Lehmann's bounds on three ³B₂ levels of He₃⁴⁺ (isosceles triangle with apex angle 120°, R = 0.8 bohr)

Two electrons move in the continuum around fixed nuclei: He(1) and He(3) are each a distance R from He(2), at an angle of 120°, where R = 0.8. In atomic units Ĥ = h₁ + h₂ + 1/r₁₂, with h = −∇²/2 − 2/r_He(1) − 2/r_He(2) − 2/r_He(3). Energies omit the nuclear repulsion, 2·4/0.8 + 4/1.3856 ≈ 12.887. The point group is C2v, with He(1) at (0, 0.69, −0.13), He(2) at (0, 0, 0.27) and He(3) at (0, −0.69, −0.13). In the sector ³B₂ (transforming like y), the levels are E₀ ≤ E₁ ≤ …, with each multiplet counted once. Enclose the lowest few together.

Energy bounds are rounded outwards (lower ones and ρ down, upper ones up), and certified gaps are rounded up. Heights above E₀ and their percentages come from the printed bounds.

The states of h below −0.84 are counted by the eigenvalues above 1 of its Birman–Schwinger kernel. Expanding that in 1950 Sturmians, with a bound on the rest, shows that eigenvalue number 31 is at most 0.968, so there are only 30: 13×a₁ + 7×b₂ + 7×b₁ + 3×a₂. Gaussian orbitals |i⟩ approximate those, and 6×a₁ + 3×b₂ + a₂ + 3×b₁ more allow for correlation. Bounds on their residuals prove h ≥ Σ eᵢ|i⟩⟨i| − 0.84(1 − P), where P projects on all 43. These are the main ones used below, with their radius about the centre of charge, their mean inverse distance from each kind of centre (which shows where they sit) and their e:

orbital | √⟨r²⟩ | ⟨1/r_He(1)⟩ | ⟨1/r_He(2)⟩ | e
1a₁ | 0.693 | 1.44 | 2.15 | −7.114
1b₂ | 0.980 | 1.63 | 1.17 | −4.972
2a₁ | 1.12 | 1.06 | 1.40 | −3.728
2b₂ | 1.9 | 0.69 | 0.68 | −2.079
3b₂ | 2.3 | 0.63 | 0.57 | −1.988
4b₂ | 3.0 | 0.41 | 0.40 | −1.175
5b₂ | 3.7 | 0.38 | 0.37 | −1.147
6b₂ | 3.2 | 0.37 | 0.37 | −1.122

Without repulsion a configuration has its bare energy, the sum of its e. A state with an electron outside P is only known to lie above −7.114 − 0.84 = −7.954, a ceiling on every bound from these orbitals. Bazley's projection restores part of the repulsion: by Cauchy–Schwarz, 1/r₁₂ is at least the operator that is (Q r₁₂ Q)⁻¹ on a set Q of configurations and 0 elsewhere, so that replacement lowers every level.

Alone in Q, a configuration is lifted by 1/⟨r₁₂⟩, which is less than its true ⟨1/r₁₂⟩, while the others stay at their bare energies. The lowest few are:

sector | configuration | bare | ⟨r₁₂⟩ | bare + 1/⟨r₁₂⟩ | ⟨1/r₁₂⟩
³B₂ | 1a₁ 1b₂ | −7.114 − 4.972 = −12.086 | 1.301 | −11.32 | 0.881
³B₂ | 1a₁ 2b₂ | −7.114 − 2.079 = −9.193 | 1.859 | −8.66 | 0.638
³B₂ | 1a₁ 3b₂ | −7.114 − 1.988 = −9.102 | 2.242 | −8.66 | 0.533
³B₂ | 1b₂ 2a₁ | −4.972 − 3.728 = −8.700 | 1.458 | −8.01 | 0.806
³B₂ | 1a₁ 4b₂ | −7.114 − 1.175 = −8.289 | 2.937 | −7.95 | 0.400
³B₂ | 1a₁ 5b₂ | −7.114 − 1.147 = −8.261 | 3.489 | −7.97 | 0.361
³B₂ | 1a₁ 6b₂ | −7.114 − 1.122 = −8.236 | 3.093 | −7.91 | 0.370

That projection supplies a ρ ≤ Eₙ. Take the lowest n Ritz functions ψ of K correlated Gaussians, with upper bounds λ and residuals r = (Ĥ − λ)ψ. If their matrix of (Ĥ − x)(Ĥ − ρ) has k negative eigenvalues, then at least k levels lie between x and ρ, so Eₙ₋ₖ > x. That is Lehmann's bound. Even with half its kinetic energy, h is certified to stay above −9.5. So with T the electrons' kinetic energy and any s > 0, Ĥ + c ≥ (T + s)/2 for c = 19 + s/2. Dividing the product by Ĥ + c gives a weighted bound, in which (ρ + c)μ takes the place of ‖r‖² when x is near λ, for a certified μ ≥ 2⟨r|(T + s)⁻¹|r⟩. For comparison, "one by one" estimates the gap from applying that to single functions from the top down, each taking as its ρ the better of the result for the level above and Bazley's bound on it.

³B₂ has 19·10 (a₁⊗b₂) + 10·4 (b₁⊗a₂) = 230 configurations. With Q made from the lowest orbitals:

orbitals | size of Q | E₀ ≥ | E₁ ≥ | E₂ ≥ | E₃ ≥
2 | 1 | −11.318 | −9.193 | −9.102 | −8.700
3 | 2 | −11.312 | −9.193 | −9.102 | −8.289
6 | 4 | −11.289 | −9.193 | −9.102 | −8.289
9 | 13 | −11.279 | −8.675 | −8.619 | −8.289
13 | 21 | −11.278 | −8.675 | −8.617 | −8.289
30 | 112 | −11.270 | −8.659 | −8.600 | −7.975
36 | 156 | −11.265 | −8.654 | −8.587 | −7.964
43 | 230 | −11.237 | −8.636 | −8.577 | ceiling

Take n = 3, ρ = −7.954, s = 5 and c = 21.5. In brackets is each Ritz value's gap to its weighted lower bound, with both rounded outwards:

K | λ₀ | λ₁ | λ₂ | seconds
12 | −11.153 (2.810) | −8.499 (3.352) | −8.348 (3.329) | 0.9
24 | −11.193 (0.241) | −8.586 (2.020) | −8.510 (1.215) | 1.9
48 | −11.215 (0.050) | −8.616 (0.431) | −8.551 (0.334) | 5.1
96 | −11.2198 (0.0078) | −8.622 (0.058) | −8.560 (0.079) | 14
192 | −11.2204 (0.0014) | −8.6237 (0.0081) | −8.561 (0.015) | 48
384 | −11.22056 (0.00020) | −8.6238 (0.0016) | −8.5619 (0.0029) | 180

At K = 384, the certified gaps compare with the estimates from the matrix's diagonal alone:

level | ‖r‖²/(ρ − λ) | unweighted gap | μ(ρ + c)/(ρ − λ) | weighted gap | one by one
E₀ | 0.415/3.26656 ≈ 0.13 | 0.13 | 4.37×10⁻⁵·13.546/3.26656 ≈ 0.00018 | 0.00020 | 0.00022
E₁ | 0.330/0.6698 ≈ 0.49 | 0.52 | 7.31×10⁻⁵·13.546/0.6698 ≈ 0.0015 | 0.0016 | 0.016
E₂ | 0.346/0.6079 ≈ 0.57 | 0.56 | 0.000122·13.546/0.6079 ≈ 0.0027 | 0.0029 | 0.0027

level | leading configurations (uncertified) | best enclosure | height above E₀
E₀ | 1a₁ 1b₂ over 99% | [−11.22076, −11.22056] | —
E₁ | 1a₁ 3b₂ 50%, 1a₁ 2b₂ 46% | [−8.6254, −8.6238] | [2.59516, 2.59696] (±0.035%)
E₂ | 1a₁ 2b₂ 49%, 1a₁ 3b₂ 46% | [−8.5648, −8.5619] | [2.65576, 2.65886] (±0.058%)